Stretching zero-point energy of cyclopropylphosphine

Consider the 7 bonds to hydrogen of cyclopropylphosphine (SMILES PC1CC1), with the dihedral H–C–P–(lone pair) near 55°, leaving out all other motion: 1 is C–H (1.096 Å, a = 1.95 Å⁻¹); 2 is C–H (1.095 Å, a = 1.94 Å⁻¹); 3 is C–H (1.094 Å, a = 1.94 Å⁻¹); 4 is C–H (1.094 Å, a = 1.93 Å⁻¹); 5 is C–H (1.095 Å, a = 1.94 Å⁻¹); 6 is P–H (1.432 Å, a = 1.63 Å⁻¹); 7 is P–H (1.433 Å, a = 1.64 Å⁻¹). With Δrᵢ a bond's extension and aᵢ its Morse parameter, let xᵢ = aᵢΔrᵢ ∈ ℝ, pᵢ = −i∂/∂xᵢ and yᵢ = 1 − exp(−xᵢ). Wilson's kinetic matrix and B3LYP/def2-SVP force constants, rounded and without couplings under 0.4%, give symmetric matrices g and f. In cm⁻¹, H = p·gp + y·fy, with

p·gp = 68.9p₁² + 68.2(p₂² + p₃² + p₅²) + 67.5p₄² + 45.9p₆² + 46.5p₇² − 4.3p₂p₃ − 4.2p₄p₅,
y·fy = 35800y₁² + 36800y₂² + 36900y₃² + 37300y₄² + 36700y₅² + 30500y₆² + 29800y₇².

Bound its lowest eigenvalue E. All claims are about this model, not about experiment.

Bounds, including any figure marked "at least", are rounded outwards (lower ones down, upper ones up); within lower bounds, ε and d·η/2 are rounded up, and the bonds' energies down. The percentages below come from the printed numbers.

Uncoupled, each bond would be a Morse oscillator with energy √(gᵢᵢfᵢᵢ) − gᵢᵢ/4, in all 1553.3227 + 1567.1722 + 1569.3232 + 1569.8669 + 1565.0183 + 1171.7198 + 1165.5326 = 10161.9557. Since |2gᵢⱼpᵢpⱼ| ≤ ε(gᵢᵢpᵢ² + gⱼⱼpⱼ²) for ε = |gᵢⱼ|/√(gᵢᵢgⱼⱼ), and likewise for f, paying for the cross terms leaves the shares (1, 0.968, 0.968, 0.969, 0.969, 1, 1) of the gᵢᵢ and (1, 1, 1, 1, 1, 1, 1) of the fᵢᵢ. So E ≥ 1553.32 + 1542.16 + 1544.28 + 1545.6 + 1540.83 + 1171.71 + 1165.53 = 10063.43, and with one quantum in bond 7 the next level is at least 12324.74.

Completing a square with any vector field F(x) gives p·gp ≥ div F − F·g⁻¹F. Take F = N(y − η) for a matrix N with diagonal d, so that div F = Σdᵢ(1 − yᵢ), and put η = f⁻¹d/2. What remains is a quadratic form, and

E ≥ tr N − d·η/2 whenever f − Nᵀg⁻¹N ⪰ 0.

For N = diag(1570.5, 1559, 1561.1, 1562, 1557.3, 1183.1, 1177.1) that matrix has the pivots 2.17, 1130, 5.62, 1120, 4.04, 4.89, 2.92, and E ≥ 10170.1 − 106.22. The choice N = √(gf) makes the matrix vanish. Its trace is half the sum of the harmonic frequencies 2354.3, 2366.4, 3119.2, 3120.2, 3141.1, 3217.7, 3220.2, which before their rounding is at least 10269.5321. It has d = (1570.55, 1584.03, 1586.18, 1586.55, 1581.88, 1183.19, 1177.16) and η = (0.0219, 0.0215, 0.0215, 0.0213, 0.0216, 0.0194, 0.0198), whose unrounded values give d·η/2 ≤ 108.3334.

From above, take the product of exp(−bᵢ(1 − mᵢ)xᵢ + bᵢyᵢ), with b = (22.79, 23.23, 23.26, 23.51, 23.2, 25.78, 25.32) and means ⟨y⟩ = m = (0.0219, 0.0215, 0.0215, 0.0213, 0.0216, 0.0194, 0.0198). Its energy is 5026.947 (kinetic) + 5026.564 (variances) + 108.445 (m·fm). Ritz's method multiplies it by polynomials in y. Each distance below is to the best opposite bound, 10161.204325 or 10161.204326, relative to the anharmonic correction 108.3334.

method | bound | distance | time
N diagonal | ≥ 10063.88 | 90% | 30 ms
N on bonds that meet (13 entries) | ≥ 10161.1987 | 0.0052% | 20 ms
N full (49 entries) | ≥ 10161.1987 | 0.0052% | 8 ms
degree 0 (1 function) | ≤ 10161.96 | 0.70% | 40 ms
degree 2 (36 functions) | ≤ 10161.216 | 0.011% | 30 ms
degree 4 (330 functions) | ≤ 10161.204335 | 9.2×10⁻⁶% | 50 ms
degree 6 (1716 functions) | ≤ 10161.204326 | 9.2×10⁻⁷% | 80 ms

Temple's inequality, with the variance 0.0007262 at degree 6 and the next level's bound 12324.74, gives E ≥ 10161.204325. That beats the full N. So 10161.204325 ≤ E ≤ 10161.204326 for cyclopropylphosphine, and the uncoupled value is too high by at least 0.75.

Forcing some entries of N to zero, and maximizing its trace again, shows what the 5 kinds of pair with the largest |NᵢⱼNⱼᵢ| are worth; the loss is the fall in the lower bound. Couplings are relative to the geometric mean of the diagonal, and the correlation of the y's is the Ritz state's.

pairs | bonds | in g | in f | correlation | loss
(2,3) | C–H, C–H | −0.032 | 0 | −0.016 | 49
(4,5) | C–H, C–H | −0.031 | 0 | −0.015 | 48
(1,2) | C–H, C–H | 0 | 0 | 0.000 | <0.3
(1,3) | C–H, C–H | 0 | 0 | 0.000 | <0.3
(1,4) | C–H, C–H | 0 | 0 | 0.000 | <0.3

For other masses, recalculate the full N, and the Ritz value at degree 6 with b and m adapted to the new g. A deuteron on bond 1 makes g₁₁ = 37.12 and 9751.3736 ≤ E ≤ 9751.3792. A deuteron on bond 2 makes g₂₂ = 36.75 and 9747.5440 ≤ E ≤ 9747.5506. A deuteron on bond 3 makes g₃₃ = 36.75 and 9746.9719 ≤ E ≤ 9746.9785. A deuteron on bond 4 makes g₄₄ = 36.37 and 9746.7570 ≤ E ≤ 9746.7636. A deuteron on bond 5 makes g₅₅ = 36.75 and 9748.1250 ≤ E ≤ 9748.1316. A deuteron on bond 6 makes g₆₆ = 23.7 and 9833.7598 ≤ E ≤ 9833.7654. A deuteron on bond 7 makes g₇₇ = 24.02 and 9835.7084 ≤ E ≤ 9835.7141. In this model deuterium therefore prefers bond 4 (C–H), by at least 0.20 cm⁻¹.

Gaps and ratios use the printed bounds unless stated. Intermediate decimals and uncertified values are each rounded from full precision. The final lower bound is from Temple's inequality.